Five protons and six neutrons in the 0h11/2 shell with a delta force: bounds on the lowest I = 1/2, T = 1/2 level

Five protons and six neutrons occupy one j = 11/2 orbit, a finite basis of 24 states. In MeV,
H = −2 n₀ − 0.51 n₁ − 0.49 n₂ − 0.21 n₃ − 0.26 n₄ − 0.16 n₅ − 0.16 n₆ − 0.15 n₇ − 0.11 n₈ − 0.18 n₉ − 0.06 n₁₀ − 0.33 n₁₁,
where n_J counts the pairs of angular momentum J = 0, …, 11 (isospin 1 for even J, 0 for odd). The pair energies are those of an attractive contact force whose spin-triplet strength is 0.5 times its singlet strength, scaled and rounded. Bound E, the lowest of the 164 levels with total spin I = 1/2 and isospin T = 1/2.

Bounds are rounded outwards (lower ones down, upper ones up), and the certificate's collected terms down. Gaps and percentages come from the printed numbers.

⟨H⟩ depends only on the mean n_J ≥ 0, so minimizing it under any conditions that every state obeys bounds E from below. There are 11·10/2 = 55 pairs, so E ≥ 55·(−2) = −110. Written as a sum over pairs, T² fixes Y = n₀ + n₂ + n₄ + n₆ + n₈ + n₁₀ at T(T + 1)/2 + 3·11·9/8 = 75/2. Likewise I² fixes X = 2 n₁ + 6 n₂ + 12 n₃ + 20 n₄ + 30 n₅ + 42 n₆ + 56 n₇ + 72 n₈ + 90 n₉ + 110 n₁₀ + 132 n₁₁ at I(I + 1) + 11·9·j(j + 1) = 3/4 + 14157/4 = 3540. These sum rules give −59.09, at n₀ = 579/22, n₁₀ = 123/11 and n₁₁ = 35/2.

The square of the rank-k multipole operator (k = 2, …, 11) can't be negative. Recoupled into pairs, it is G_k = 11 + 2 Σ R_k(J) n_J ≥ 0, with R_k(J) = −12(−1)^J{11/2 11/2 J; 11/2 11/2 k} (a 6j symbol). The isovector one (k ≥ 1) is G′_k = 33 + 2 (Σ_(J even) − 3 Σ_(J odd)) R_k(J) n_J ≥ 0. The SO(5) quasi-spin Casimir gives n₀ = [(11 − v)(19 − v)/4 + t(t + 1) − 3/4]/12 at seniority v and reduced isospin t. State counting allows (v, t) = (3, 1/2), (5, 5/2), (5, 3/2), (5, 1/2) and (7, 5/2), with n₀ = 8/3, 29/12, 2, 7/4 and 5/3, and five more, down to 0, so n₀ ≤ 8/3.

Of these 22 inequalities the minimum violates twelve. Each step imposes the violated one that raises the bound most. Only the closest runners-up are named, and bounds come from the unrounded minima.
1. Imposing n₀ ≤ 8/3 gives E ≥ −23.96, at n₀ = 8/3, n₂ ≈ 25.02, n₁₀ ≈ 9.82 and n₁₁ = 35/2. In its place, G₅ (which was −46) would give −36.25, G₉ (which was −42) would give −37.37 and G₁₁ (which was −42) would give −37.40.
2. G₁₁ = 11 − (1352078 n₀ − 1144066 n₁ + 817190 n₂ − 490314 n₃ + 245157 n₄ − 100947 n₅ + 33649 n₆ − 8855 n₇ + 1771 n₈ − 253 n₉ + 23 n₁₀ − n₁₁)/676039 is −24.6 there. Imposing G₁₁ ≥ 0 gives E ≥ −21.22, at n₀ = 8/3, n₁ ≈ 7.67, n₂ ≈ 15.43, n₁₀ ≈ 19.41 and n₁₁ ≈ 9.83. In its place, G′₁ (which was −96) would give −21.59, G′₃ (which was −45) would give −21.77 and G₃ (which was −17) would give −22.37.
3. G′₁₁ = 33 − (1352078 n₀ + 3432198 n₁ + 817190 n₂ + 1470942 n₃ + 245157 n₄ + 302841 n₅ + 33649 n₆ + 26565 n₇ + 1771 n₈ + 759 n₉ + 23 n₁₀ + 3 n₁₁)/676039 is −29.9 there. Imposing G′₁₁ ≥ 0 gives E ≥ −19.34, at n₀ = 8/3, n₁ ≈ 3.25, n₂ ≈ 8.83, n₆ ≈ 9.10, n₈ ≈ 16.91 and n₁₁ ≈ 14.25. In its place, G₃ (which was −33) would give −19.86.
4. G′₁ = 33 − (286 n₀ − 834 n₁ + 262 n₂ − 714 n₃ + 206 n₄ − 498 n₅ + 118 n₆ − 186 n₇ − 2 n₈ + 222 n₉ − 154 n₁₀ + 726 n₁₁)/143 is −49.2 there. Imposing G′₁ ≥ 0 gives E ≥ −17.87, at n₀ = 8/3, n₁ ≈ 2.82, n₂ ≈ 9.19, n₅ ≈ 4.85, n₈ ≈ 20.62, n₁₀ ≈ 5.02 and n₁₁ ≈ 9.82. In its place, G′₂ (which was −40) would give −18.67.
5. G′₂ = 33 + (10010 n₀ − 27510 n₁ + 7562 n₂ − 15990 n₃ + 2690 n₄ + 210 n₅ − 2590 n₆ + 13314 n₇ − 5110 n₈ + 12090 n₉ − 550 n₁₀ − 18150 n₁₁)/5005 is −20.3 there. Imposing G′₂ ≥ 0 gives E ≥ −17.80, at n₀ = 8/3, n₁ ≈ 2.82, n₂ ≈ 5.56, n₄ ≈ 12.11, n₅ ≈ 4.85, n₆ ≈ 1.05, n₁₀ ≈ 16.11 and n₁₁ ≈ 9.82. In its place, G′₃ (which was −7.6) would give −17.84.
6. G′₃ = 33 − (6006 n₀ − 14994 n₁ + 3198 n₂ − 3018 n₃ − 1058 n₄ + 7350 n₅ − 2730 n₆ + 5166 n₇ + 294 n₈ − 7074 n₉ + 2574 n₁₀ + 6534 n₁₁)/3003 is −6.0 there. Imposing G′₃ ≥ 0 gives E ≥ −17.80, at n₀ = 8/3, n₁ ≈ 2.95, n₂ ≈ 8.25, n₄ ≈ 1.86, n₅ ≈ 3.23, n₆ ≈ 10.51, n₇ ≈ 1.97, n₁₀ ≈ 14.22 and n₁₁ ≈ 9.36. In its place, G₃ (which was −2.5) would give −17.80.
7. G₅ = 11 − (14586 n₀ + 8466 n₁ − 102 n₂ − 5950 n₃ − 5695 n₄ − 307 n₅ + 4953 n₆ + 4269 n₇ − 2445 n₈ − 5625 n₉ + 4851 n₁₀ − 1089 n₁₁)/7293 is −12.4 there. Imposing G₅ ≥ 0 gives E ≥ −17.76, at n₀ = 8/3, n₁ ≈ 2.86, n₂ ≈ 6.80, n₄ ≈ 7.63, n₅ ≈ 4.37, n₆ ≈ 3.49, n₈ ≈ 2.85, n₉ ≈ 1.05, n₁₀ ≈ 14.06 and n₁₁ ≈ 9.22.
8. G₃ = 11 − (6006 n₀ + 4998 n₁ + 3198 n₂ + 1006 n₃ − 1058 n₄ − 2450 n₅ − 2730 n₆ − 1722 n₇ + 294 n₈ + 2358 n₉ + 2574 n₁₀ − 2178 n₁₁)/3003 is −3.38 there. Imposing G₃ ≥ 0 gives E ≥ −17.53, at n₀ = 8/3, n₁ ≈ 3.07, n₂ ≈ 4.50, n₄ ≈ 11.88, n₅ ≈ 3.64, n₆ ≈ 2.98, n₇ ≈ 1.21, n₁₀ ≈ 15.48 and n₁₁ ≈ 9.59.
9. G′₄ = 33 + (6006 n₀ − 12978 n₁ + 1614 n₂ + 3174 n₃ − 2593 n₄ + 7035 n₅ − 525 n₆ − 4977 n₇ + 2373 n₈ − 999 n₉ − 2871 n₁₀ − 3267 n₁₁)/3003 is −2.0 there. Imposing G′₄ ≥ 0 gives E ≥ −17.52, at n₀ = 8/3, n₁ ≈ 2.99, n₂ ≈ 4.65, n₄ ≈ 11.50, n₅ ≈ 3.93, n₆ ≈ 3.25, n₇ ≈ 0.856, n₉ ≈ 0.182, n₁₀ ≈ 15.43 and n₁₁ ≈ 9.54. In its place, G₄ (which was −1.1) would give −17.52.
10. G₄ = 11 + (6006 n₀ + 4326 n₁ + 1614 n₂ − 1058 n₃ − 2593 n₄ − 2345 n₅ − 525 n₆ + 1659 n₇ + 2373 n₈ + 333 n₉ − 2871 n₁₀ + 1089 n₁₁)/3003 is −1.23 there. Imposing G₄ ≥ 0 gives E ≥ −17.51, at n₀ = 8/3, n₁ ≈ 3.01, n₂ ≈ 4.69, n₄ ≈ 11.28, n₅ ≈ 3.73, n₆ ≈ 3.18, n₇ ≈ 1.12, n₈ ≈ 0.531, n₉ ≈ 0.116, n₁₀ ≈ 15.15 and n₁₁ ≈ 9.52.
Now all 22 hold, and G₁₁ and G′₁₁ are no longer tight. For a certificate, subtract the conditions with rounded multipliers, collect terms, and give all 55 pairs the lowest coefficient:
H ≥ H − 1.32 (8/3 − n₀) − 0.04652 G′₁ − 0.02941 G′₂ − 0.01999 G′₃ − 0.0374 G₅ − 0.1083 G₃ − 0.0072 G′₄ − 0.006159 G₄ − 0.1393 (Y − 75/2) − 0.003472 (X − 3540)
≥ 8.9212 − 0.4805 n₀ − 0.4806 n₁ − 0.4805 n₂ − 0.4098 n₃ − 0.4805 n₄ − 0.4805 n₅ − 0.4805 n₆ − 0.4805 n₇ − 0.4805 n₈ − 0.4805 n₉ − 0.4805 n₁₀ − 0.4806 n₁₁
≥ 8.9212 − 55·0.4806 ≥ −17.52. The unrounded certificate, which isn't printed, proves the stronger −17.51.
Leaving out one group at a time, the linear program falls to −19.69 without the G′_k, to −19.38 without seniority, to −18.74 without the odd-rank G_k and to −17.52 without the even-rank G_k.

Trial states in this sector bound E from above. One of greatest G₂, with n_J ≈ 1.14, 1.16, 4.84, 2.46, 7.23, 2.26, 6.42, 1.93, 6.10, 2.94, 11.77, 6.75, gives E ≤ −13.45. The best I = 1/2, T = 1/2 vector in 32,583 determinants (25 s), with n_J ≈ 2.32, 1.01, 3.66, 1.59, 5.85, 2.12, 6.68, 2.98, 9.36, 3.75, 9.62, 6.05, gives E ≤ −14.93. The best vector's excess of 2.59 MeV over −17.52 comes from the certificate's terms (multiplier times value in the unrounded state), led by 0.02941·16.8 for G′₂ (19%), 1.32·0.347 for (8/3 − n₀) (18%), 0.1083·4.10 for G₃ (17%), 0.04652·6.72 for G′₁ (12%) and 0.01999·15.4 for G′₃ (12%).

For O of the form a†a†a† (T1) or a†a†a (T2), the three-body terms of O†O + OO† ≥ 0 cancel, which leaves 61 matrix conditions on the n_J, of size ≤ 12. Step 10 violates 43, above all T2 at rank 7/2 and isospin 1/2. That one implies 7 n₀ + n₁ + 12 n₂ + 15 n₃ + 9 n₄ + 2 n₅ + 7 n₆ − 5 n₇ + 23 n₈ + 85 n₉ − 25 n₁₀ − 21 n₁₁ ≥ 0, where step 10 has −353, and this cut alone gives −17.26. With all 61, a minimum (uncertified) has n_J ≈ 2.67, 1.77, 4.77, 1.60, 6.16, 2.17, 6.29, 1.82, 6.03, 2.67, 11.58, 7.47.
conditions | E ≥ | gap | time
sum rules | −59.09 | 1085% | <1 ms
linear program | −17.51 | 63% | 5 ms
+ T1 | −17.08 | 53% | 50 ms
+ T2 | −16.45 | 37% | 0.1 s
Gaps to the upper bound are shares of the 4.07 MeV of binding below −10.86, the mean energy of all T = 1/2 states. So −16.45 ≤ E ≤ −14.93 MeV, with the lower bound from the T2 row, whose own certificate isn't printed.

For 11 nucleons and I = 1/2, each isospin has its own value of Y, and so its own two lower bounds and upper bound:
T | levels | linear program | + T1, T2 | E ≤
1/2 | 164 | −17.51 | −16.45 | −14.93
3/2 | 151 | −16.94 | −15.81 | −14.31
5/2 | 61 | −15.91 | −14.74 | −13.34
7/2 | 12 | −14.43 | −13.23 | −12.01
9/2 | 1 | −12.26 | −11.18 | −10.28
The best trial state has T = 1/2, but these figures don't exclude T = 3/2 as the lowest.